Building a superpotential for the sech well, one function at a time

In the continuum in three dimensions, H = −∇² + V(r) (ħ = 1, mass ½), with V(r) = −120 sech(r). Bound the lowest level E with ℓ = 0 and with ℓ = 1 by factorizing H. Errors are relative to the binding energy.

Bounds are rounded outwards (lower ones down, upper ones up). Errors come from the printed numbers, unless stated otherwise.

For ℓ = 0 and any φ(r), let A = d/dr − 1/r + φ. On reduced radial functions H = A†A + L, where L = V + φ′ + 2φ/r − φ², so E ≥ inf L (Barta), as A†A ≥ 0. If the solution of Au = 0 has a finite norm and energy, it gives the upper bound ⟨L⟩. Maximizing inf L is a convex problem. Of 27 candidate terms, each step adds the one that does best and can be rounded and proved in interval arithmetic, with near ties going to the shorter formula. A few of the others, picked by rank, are compared with it, using unrounded and uncertified optima. The tables give each step's bounds, L at a few radii, and the time to round and prove the lower bound. Errors are measured from the middle of the node count's interval.

1. Alone, r/√(1 + r²) leaves an error of 0.65%. Using r/(1 + r²) instead would make it 2.8 times as large, and using r e^(−r²) instead would make it 3.5 times as large. With φ = 7.5r/√(1 + r²), L = 22.5/√(1 + r²) − 56.25r²/(1 + r²) − 7.5r²/(1 + r²)^(3/2) − 120 sech(r) ≥ −98.91, tightest at r ≈ 0.47. Here u = r exp(−7.5√(1 + r²)).
2. Adding r e^(−r²) removes 75% of the error. That gain would be 86% as large with r/√(0.25 + r²), under 1% with 1/√r and under 1% with a constant. With φ = 9.8r/√(1 + r²) − 2.46r e^(−r²), L = 29.4/√(1 + r²) − 96.04r²/(1 + r²) − 9.8r²/(1 + r²)^(3/2) − 120 sech(r) − 7.38e^(−r²) + 4.92r²e^(−r²) + 48.216r²e^(−r²)/√(1 + r²) − 6.0516r²e^(−2r²) ≥ −98.43, tightest at r ≈ 0.43. Here u = r exp(−9.8√(1 + r²) − 1.23e^(−r²)).
3. Adding r e^(−4r²) removes 93% of the error. That gain would be 83% as large with r/√(0.25 + r²), under 1% with 1/√r and under 1% with a constant. With φ = 9.72r/√(1 + r²) − 2.17r e^(−r²) − 0.3106r e^(−4r²), φ′ = 9.72/(1 + r²)^(3/2) + 2.17(2r² − 1)e^(−r²) + 0.3106(8r² − 1)e^(−4r²) and L ≥ −98.282, tightest at r ≈ 0 and 0.53.
4. Adding r/(0.25 + r²) removes 66% of the error. That gain would be 99% as large with r/√(0.25 + r²). With φ = 9.69r/√(1 + r²) − 2.187r e^(−r²) − 0.416r e^(−4r²) + 0.0402r/(0.25 + r²), φ′ = 9.69/(1 + r²)^(3/2) + 2.187(2r² − 1)e^(−r²) + 0.416(8r² − 1)e^(−4r²) − 0.1608(1 + 2r)(2r − 1)/(1 + 4r²)² and L ≥ −98.2746, tightest at r ≈ 0.27 and 0.59.

A validated node count gives −98.2708647 < E < −98.2708646.
step | lower | error | upper | error | L(0.07) | L(0.24) | L(0.41) | L(0.63) | L(1) | time
1 | −98.91 | 0.65% | −98.231 | 0.041% | −97.57 | −98.21 | −98.85 | −98.32 | −92.63 | 30 ms
2 | −98.43 | 0.16% | −98.27015 | 0.00073% | −98.01 | −98.25 | −98.43 | −98.19 | −97.64 | 50 ms
3 | −98.282 | 0.011% | −98.2708581 | 6.7×10⁻⁶% | −98.280 | −98.271 | −98.276 | −98.274 | −98.188 | 90 ms
4 | −98.2746 | 0.0038% | −98.2708633 | 1.4×10⁻⁶% | −98.2599 | −98.2740 | −98.2720 | −98.2740 | −98.2257 | 0.2 s

Refitting without one term multiplies the final unrounded error by 150 (r/√(1 + r²)), 35 (r e^(−r²)), 12 (r e^(−4r²)) and 3.0 (r/(0.25 + r²)). At step 4 the dual optimum (uncertified), the lowest-energy distribution that these terms can't rule out, puts probabilities 0.504, 0.486 and 0.010 at r ≈ 0.266, 0.592 and 1.31. Its ⟨r⟩ ≈ 0.435 and ⟨V⟩ ≈ −108 compare with the true 0.433 and −108.

For ℓ = 1, L = V + φ′ + 4φ/r − φ².

1. Alone, r/(4 + r²) leaves an error of 0.25%. Using r e^(−0.25r²) instead would make it 1.5 times as large, and using r/√(1 + r²) instead would make it 4.1 times as large. With φ = 28.4r/(4 + r²), L = 142/(4 + r²) − 120 sech(r) − 863.36r²/(4 + r²)² ≥ −85.01, tightest at r ≈ 0.61. Here u = r² (4 + r²)^(−14.2).
2. Adding r/√(4 + r²) removes 89% of the error. That gain would be 85% as large with r e^(−r²). With φ = 18.4r/(4 + r²) + 4.873r/√(4 + r²), L = 24.365/√(4 + r²) + 92/(4 + r²) − 23.746129r²/(4 + r²) − 184.1994r²/(4 + r²)^(3/2) − 120 sech(r) − 375.36r²/(4 + r²)² ≥ −84.819, tightest at r ≈ 0 and 0.73. Here u = r² (4 + r²)^(−9.2) exp(−4.873√(4 + r²)).
3. Adding r/√(1 + r²) removes 93% of the error. That gain would be 98% as large with r/(1 + r²). With φ = 12.5r/(4 + r²) + 6.57r/√(4 + r²) + 0.63325r/√(1 + r²), φ′ = −12.5(2 + r)(r − 2)/(4 + r²)² + 26.28/(4 + r²)^(3/2) + 0.63325/(1 + r²)^(3/2) and L ≥ −84.7967, tightest at r ≈ 0.49 and 0.86.

A validated node count gives −84.7950426 < E < −84.7950424.
step | lower | error | upper | error | L(0.2) | L(0.39) | L(0.58) | L(0.8) | L(1) | time
1 | −85.01 | 0.25% | −84.7880 | 0.0083% | −84.61 | −84.84 | −85.00 | −84.79 | −83.90 | 20 ms
2 | −84.819 | 0.028% | −84.79490 | 0.00017% | −84.807 | −84.797 | −84.807 | −84.814 | −84.709 | 60 ms
3 | −84.7967 | 0.0020% | −84.7950406 | 2.2×10⁻⁶% | −84.7892 | −84.7958 | −84.7963 | −84.7964 | −84.7928 | 0.1 s

At step 3 the dual optimum (uncertified), the lowest-energy distribution that these terms can't rule out, puts probabilities 0.69 and 0.31 at r ≈ 0.47 and 0.88. Its ⟨r⟩ ≈ 0.597 and ⟨V⟩ ≈ −101 compare with the true 0.595 and −101.

These factorizations alone put the excitation energy between 13.4741 and 13.4796.